Heisenberg octahedron of six spins with a mode that reaches one spin

With Pauli matrices X, Y, Z, and no cut-off on the quanta, whose energy is the unit,
H = h + a†a + gV(a + a†), g = 1.5,
h = X₁ + X₂ + X₃ + X₄ + X₅ + X₆ + 0.25(X₁X₂ + Y₁Y₂ + Z₁Z₂ + X₁X₃ + Y₁Y₃ + Z₁Z₃ + X₁X₄ + Y₁Y₄ + Z₁Z₄ + X₁X₅ + Y₁Y₅ + Z₁Z₅ + X₂X₃ + Y₂Y₃ + Z₂Z₃ + X₂X₄ + Y₂Y₄ + Z₂Z₄ + X₂X₆ + Y₂Y₆ + Z₂Z₆ + X₃X₅ + Y₃Y₅ + Z₃Z₅ + X₃X₆ + Y₃Y₆ + Z₃Z₆ + X₄X₅ + Y₄Y₅ + Z₄Z₅ + X₄X₆ + Y₄Y₆ + Z₄Z₆ + X₅X₆ + Y₅Y₆ + Z₅Z₆),
V = Z₃.
Enclose the lowest energy E.

Bounds, which may include a small safety margin, are rounded outwards (lower ones down, upper ones up). Gaps come from the printed numbers.

h has the lowest level −4.000. With |A|² = A†A, dropping |a + gV|² leaves h − 2.25V² ≥ −6.250, where
V² = 1.
The bound ignores the commutators
C = [h, V] = −2iY₃ − 0.5i(X₁Y₃ − Y₁X₃ + X₂Y₃ − Y₂X₃ − X₃Y₅ + Y₃X₅ − X₃Y₆ + Y₃X₆),
D = [V, C] = −4X₃ − X₁X₃ − Y₁Y₃ − X₂X₃ − Y₂Y₃ − X₃X₅ − Y₃Y₅ − X₃X₆ − Y₃Y₆,
C†C = 6 + 2(X₁ + X₂ + X₅ + X₆) + 0.5(X₁X₂ + Y₁Y₂ − Z₁Z₃ + X₁X₅ + Y₁Y₅ + X₁X₆ + Y₁Y₆ − Z₂Z₃ + X₂X₅ + Y₂Y₅ + X₂X₆ + Y₂Y₆ − Z₃Z₅ − Z₃Z₆ + X₅X₆ + Y₅Y₆).

Eigenstates have ⟨[H, Va]⟩ = ⟨(C − V)a − gV²⟩ = 0. Adding cg times this and its adjoint turns the square into |a + g(1 − c)V − gcC|², and leaves h − g²[(1 + c²)V² − c(1 − c)D + c²C†C]. Its lowest level, a lower bound on E for any c, is at least −6.138 at c = 0.03, −6.088 at 0.05, −6.051 at 0.1, −6.144 at 0.15 and −6.365 at 0.2 (near the best of eleven values tried, 20 ms in all). For c = 0.1 the operator is
h − 2.2725V² + 0.2025D − 0.0225C†C = −2.4075 + 0.955(X₁ + X₂ + X₅ + X₆) + 0.19X₃ + X₄ + 0.23875(X₁X₂ + Y₁Y₂ + X₁X₅ + Y₁Y₅ + X₂X₆ + Y₂Y₆ + X₅X₆ + Y₅Y₆) + 0.25(Z₁Z₂ + X₁X₄ + Y₁Y₄ + Z₁Z₄ + Z₁Z₅ + X₂X₄ + Y₂Y₄ + Z₂Z₄ + Z₂Z₆ + X₄X₅ + Y₄Y₅ + Z₄Z₅ + X₄X₆ + Y₄Y₆ + Z₄Z₆ + Z₅Z₆) + 0.0475(X₁X₃ + Y₁Y₃ + X₂X₃ + Y₂Y₃ + X₃X₅ + Y₃Y₅ + X₃X₆ + Y₃Y₆) + 0.26125(Z₁Z₃ + Z₂Z₃ + Z₃Z₅ + Z₃Z₆) − 0.01125(X₁X₆ + Y₁Y₆ + X₂X₅ + Y₂Y₅).

The adiabatic bound works with the coordinate q = (a + a†)/2 instead. The zero-point energy of an oscillator of frequency κ gives a†a ≥ (1 − κ²)q² − (1 − κ)/2, and what is left can be minimized at each q. The lowest level of h + 3qV is concave in q, so it lies above its chords, and its slope is at most 3 in size. At q = 0, ±0.25, …, ±1.75 it is at least −4.001, −4.621, −5.323, −6.048, −6.782, −7.522, −8.264, −9.008. With κ = 0.1 the worst piece is −3.8 − 2.976q + 0.99q² − 0.45, at q ≈ 1.503, so E ≥ −6.487. A finer and wider grid gives −6.486 at κ = 0.1, and a coherent state at q = 1.5 gives E ≤ −6.013.

Ritz gives −4.923 with 1 quantum, −5.426 with 2, −5.870 with 4 and −6.0153 with 8. From below, E ≥ x if every 64×64 pivot Fₙ = h + n − x − (n + 1)g²VFₙ₊₁⁻¹V is positive, where a completed square shows Fₙ ≥ n/2 for large n. With that and Ritz at 26 quanta, E is in [−6.0177891, −6.0177890] (0.1 s). Relative to the shift from h's level (≈ 2.02) the gaps are 11% (square), 1.6% (commutator) and 23% (adiabatic).

uncertified means | h | D | C†C
lowest level at c = 0 | −4.00 | 2.64 | 3.00
at c = 0.1 | −3.83 | 0.53 | 2.35
Ritz state, with ⟨a†a⟩ ≈ 2.2 | −3.81 | 0.46 | 2.42

As g varies, with the lower bounds on the left:
g | square | commutator (c) | adiabatic (κ) | E | coherent state
0.375 | −4.141 | −4.117 (0.2) | −4.322 (0.7) | [−4.099, −4.098] | −4.076
0.75 | −4.563 | −4.476 (0.15) | −4.802 (0.35) | [−4.432, −4.431] | −4.407
1.125 | −5.266 | −5.117 (0.15) | −5.508 (0.2) | [−5.069, −5.068] | −5.057
1.5 | −6.250 | −6.051 (0.1) | −6.486 (0.1) | [−6.018, −6.017] | −6.013
2.25 | −9.063 | −8.818 (0.05) | −9.288 (0.05) | [−8.801, −8.800] | −8.797
3 | −13.000 | −12.740 (0.03) | −13.225 (0.05) | [−12.728, −12.727] | −12.726